4-state Potts chain, with J₁, J₂, J₃ and h

Each site of an infinite chain has a colour s, which is a, b, c or d. The energy is the sum over i of w = J₁δ(sᵢ₋₁, sᵢ) + J₂δ(sᵢ₋₂, sᵢ) + J₃δ(sᵢ₋₃, sᵢ) − hδ(sᵢ, a). Bound the least energy per site, E₀, over all sequences, for (J₁, J₂, J₃, h) = (1, 1, 1, 1), (2, 5, 7, 11) and (−1, 2, 1, 4).

The colours other than a are equivalent, so after each step they are renamed in order of first appearance in the state. A sequence is a walk v → v′ on 15 states, the last three symbols, and w(x) is the cost of appending x. For any function u, u(v′) − u(v) telescopes, so E₀ ≥ min [w + u(v′) − u(v)] over all steps. Any cycle's mean cost is an upper bound, and the best u reaches the minimum mean cycle.

For (1, 1, 1, 1), no step is cheaper than appending a to bbb, so E₀ ≥ −1. Let fₖ(v) = min [w + fₖ₋₁(v′)], with f₀ = 0, be the least cost of k steps from v.

v | w(a) | w(b) | w(c) | w(d) | f₁ | f₂ | f₃ | f₄
aaa | 2 | 0 | 0 | 0 | 0 | 0 | 0 | −1
aab | 1 | 1 | 0 | 0 | 0 | 0 | −1 | −1
aba | 1 | 1 | 0 | 0 | 0 | 0 | 0 | −1
abb | 0 | 2 | 0 | 0 | 0 | −1 | −1 | −1
abc | 0 | 1 | 1 | 0 | 0 | −1 | −1 | −1
baa | 1 | 1 | 0 | 0 | 0 | 0 | 0 | −1
bab | 0 | 2 | 0 | 0 | 0 | 0 | −1 | −1
bac | 0 | 1 | 1 | 0 | 0 | 0 | −1 | −1
bba | 0 | 2 | 0 | 0 | 0 | 0 | 0 | −1
bbb | −1 | 3 | 0 | 0 | −1 | −1 | −1 | −1
bbc | −1 | 2 | 1 | 0 | −1 | −1 | −1 | −1
bca | 0 | 1 | 1 | 0 | 0 | 0 | 0 | −1
bcb | −1 | 2 | 1 | 0 | −1 | −1 | −1 | −1
bcc | −1 | 1 | 2 | 0 | −1 | −1 | −1 | −1
bcd | −1 | 1 | 1 | 1 | −1 | −1 | −1 | −1

Cutting the walk into free pieces of k steps gives E₀ ≥ min fₖ/k = −1, −1/2, −1/3, −1/4. Karp's algorithm finds the cycle (abcd), which gives E₀ ≤ −1/4, leaving gaps of 23%, 7.7%, 2.6%, 0. Gaps are relative to the full range of the energy per site, from the minimum to the maximum mean cycle, 13/4. Take u = min [fₖ + (1/4)k] over k = 0 to 4. Then no excess Δ = w + u(v′) − u(v) + 1/4 is negative:

v | u | Δ(a) | Δ(b) | Δ(c) | Δ(d)
aaa | 0 | 9/4 | 0 | 0 | 0
aab | −1/4 | 3/2 | 1 | 0 | 0
aba | 0 | 5/4 | 1 | 0 | 0
abb | −1/2 | 3/4 | 2 | 0 | 0
abc | −1/2 | 3/4 | 1 | 1 | 0
baa | 0 | 5/4 | 1 | 0 | 0
bab | −1/4 | 1/2 | 2 | 0 | 0
bac | −1/4 | 1/2 | 1 | 1 | 0
bba | 0 | 1/4 | 2 | 0 | 0
bbb | −3/4 | 0 | 13/4 | 1/4 | 1/4
bbc | −3/4 | 0 | 9/4 | 5/4 | 1/4
bca | 0 | 1/4 | 1 | 1 | 0
bcb | −3/4 | 0 | 9/4 | 5/4 | 1/4
bcc | −3/4 | 0 | 5/4 | 9/4 | 1/4
bcd | −3/4 | 0 | 5/4 | 5/4 | 5/4

Δ vanishes along bcd → bca → bac → abc → bcd, which repeats (abcd), so E₀ = −h/4 = −1/4. No other cycle ties. Now vary h alone. As E₀ is concave, certificates at the crossings and limits (not shown) prove the whole table.

a ground state | E₀ | range
(bbcddbccd) | 1/3 | h ≤ −4/3
(abcd) | −h/4 | −4/3 ≤ h ≤ 4/3
(aabcd) | (1 − 2h)/5 | 4/3 ≤ h ≤ 3
(aaabc) | (4 − 3h)/5 | 3 ≤ h ≤ 14/3
(aaab) | (6 − 3h)/4 | 14/3 ≤ h ≤ 6
(a) | 3 − h | h ≥ 6

For (2, 5, 7, 11), no step is cheaper than appending a to bbb, so E₀ ≥ −11.

v | w(a) | w(b) | w(c) | w(d) | f₁ | f₂ | f₃ | f₄
aaa | 3 | 0 | 0 | 0 | 0 | 0 | −4 | −13
aab | 1 | 2 | 0 | 0 | 0 | −4 | −13 | −20
aba | −2 | 5 | 0 | 0 | −2 | −6 | −8 | −13
abb | −4 | 7 | 0 | 0 | −4 | −13 | −20 | −24
abc | −4 | 5 | 2 | 0 | −4 | −13 | −20 | −24
baa | −4 | 7 | 0 | 0 | −4 | −4 | −4 | −13
bab | −6 | 9 | 0 | 0 | −6 | −8 | −13 | −20
bac | −6 | 7 | 2 | 0 | −6 | −8 | −13 | −20
bba | −9 | 12 | 0 | 0 | −9 | −13 | −13 | −13
bbb | −11 | 14 | 0 | 0 | −11 | −20 | −24 | −24
bbc | −11 | 12 | 2 | 0 | −11 | −20 | −24 | −24
bca | −9 | 7 | 5 | 0 | −9 | −13 | −13 | −13
bcb | −11 | 9 | 5 | 0 | −11 | −20 | −24 | −24
bcc | −11 | 7 | 7 | 0 | −11 | −20 | −24 | −24
bcd | −11 | 7 | 5 | 2 | −11 | −20 | −24 | −24

So E₀ ≥ min fₖ/k = −11, −10, −8, −6. Karp's algorithm finds the cycle (aabcd), which gives E₀ ≤ −4, leaving gaps of 39%, 33%, 22%, 11%. Gaps are relative to the full range, 18. Take u = min [fₖ + 4k] over k = 0 to 4. Then no excess Δ = w + u(v′) − u(v) + 4 is negative:

v | u | Δ(a) | Δ(b) | Δ(c) | Δ(d)
aaa | 0 | 7 | 0 | 0 | 0
aab | −4 | 9 | 2 | 0 | 0
aba | 0 | 2 | 5 | 0 | 0
abb | −8 | 3 | 7 | 0 | 0
abc | −8 | 3 | 5 | 2 | 0
baa | 0 | 0 | 7 | 0 | 0
bab | −4 | 2 | 9 | 0 | 0
bac | −4 | 2 | 7 | 2 | 0
bba | −5 | 0 | 17 | 5 | 5
bbb | −12 | 0 | 18 | 4 | 4
bbc | −12 | 0 | 16 | 6 | 4
bca | −5 | 0 | 12 | 10 | 5
bcb | −12 | 0 | 13 | 9 | 4
bcc | −12 | 0 | 11 | 11 | 4
bcd | −12 | 0 | 11 | 9 | 6

Δ vanishes along bcd → bca → baa → aab → abc → bcd, which repeats (aabcd), so E₀ = (J₁ − 2h)/5 = −4. Other cycles, such as (aaabcd), have no excess either. In all, 11 steps on 6 states lie on such cycles. The largest eigenvalue of their adjacency matrix is the root 1.5143 of x⁶ − 4x − 6, whose logarithm, 0.415, is the residual entropy per site. Now vary h alone.

a ground state | E₀ | range
(bbcddbccd) | 2/3 | h ≤ −8/3
(abcd) | −h/4 | −8/3 ≤ h ≤ 8/3
(aabcd) | (2 − 2h)/5 | 8/3 ≤ h ≤ 11
(aaabcd) | (3 − h)/2 | 11 ≤ h ≤ 17
(aaabc) | (16 − 3h)/5 | 17 ≤ h ≤ 76/3
(aaab) | (28 − 3h)/4 | 76/3 ≤ h ≤ 28
(a) | 14 − h | h ≥ 28

For (−1, 2, 1, 4), no step is cheaper than appending a to bba, so E₀ ≥ −1 − 4 = −5.

v | w(a) | w(b) | w(c) | w(d) | f₁ | f₂ | f₃ | f₄
aaa | −2 | 0 | 0 | 0 | −2 | −4 | −6 | −9
aab | −1 | −1 | 0 | 0 | −1 | −5 | −9 | −12
aba | −4 | 2 | 0 | 0 | −4 | −7 | −9 | −11
abb | −3 | 1 | 0 | 0 | −3 | −8 | −11 | −13
abc | −3 | 2 | −1 | 0 | −3 | −8 | −11 | −13
baa | −3 | 1 | 0 | 0 | −3 | −5 | −7 | −9
bab | −2 | 0 | 0 | 0 | −2 | −6 | −9 | −11
bac | −2 | 1 | −1 | 0 | −2 | −6 | −9 | −12
bba | −5 | 3 | 0 | 0 | −5 | −8 | −10 | −12
bbb | −4 | 2 | 0 | 0 | −4 | −9 | −12 | −14
bbc | −4 | 3 | −1 | 0 | −4 | −9 | −12 | −14
bca | −5 | 1 | 2 | 0 | −5 | −8 | −10 | −12
bcb | −4 | 0 | 2 | 0 | −4 | −9 | −12 | −14
bcc | −4 | 1 | 1 | 0 | −4 | −9 | −12 | −14
bcd | −4 | 1 | 2 | −1 | −4 | −9 | −12 | −14

So E₀ ≥ min fₖ/k = −5, −9/2, −4, −7/2. Karp's algorithm finds the cycle (aaabb), which gives E₀ ≤ −12/5, leaving gaps of 59%, 48%, 36%, 25%. Gaps are relative to the full range, 22/5. Take u = min [fₖ + (12/5)k] over k = 0 to 4. Then no excess Δ = w + u(v′) − u(v) + 12/5 is negative:

v | u | Δ(a) | Δ(b) | Δ(c) | Δ(d)
aaa | 0 | 2/5 | 0 | 0 | 0
aab | −12/5 | 8/5 | 0 | 1 | 1
aba | −11/5 | 0 | 24/5 | 11/5 | 11/5
abb | −19/5 | 0 | 12/5 | 7/5 | 7/5
abc | −19/5 | 0 | 17/5 | 2/5 | 7/5
baa | −3/5 | 0 | 8/5 | 3/5 | 3/5
bab | −9/5 | 0 | 2/5 | 2/5 | 2/5
bac | −12/5 | 3/5 | 2 | 0 | 1
bba | −16/5 | 0 | 34/5 | 16/5 | 16/5
bbb | −24/5 | 0 | 22/5 | 12/5 | 12/5
bbc | −24/5 | 0 | 27/5 | 7/5 | 12/5
bca | −16/5 | 0 | 21/5 | 29/5 | 16/5
bcb | −24/5 | 0 | 12/5 | 22/5 | 12/5
bcc | −24/5 | 0 | 17/5 | 17/5 | 12/5
bcd | −24/5 | 0 | 17/5 | 22/5 | 7/5

Δ vanishes along abb → bba → baa → aaa → aab → abb, which repeats (aaabb), so E₀ = (3J₁ + J₂ + J₃ − 3h)/5 = −12/5. In all, 7 steps on 5 states lie on such cycles. The largest eigenvalue of their adjacency matrix is the root 1.2457 of x⁵ − 3, whose logarithm, 0.220, is the residual entropy per site. Now vary h alone.

a ground state | E₀ | range
(bbccdd) | −1/2 | h ≤ 0
(aabbcc) | (−3 − 2h)/6 | 0 ≤ h ≤ 3/2
(aabbaacc) | (−1 − 2h)/4 | 3/2 ≤ h ≤ 5/2
(aaabb) | −3h/5 | 5/2 ≤ h ≤ 5
(a) | 2 − h | h ≥ 5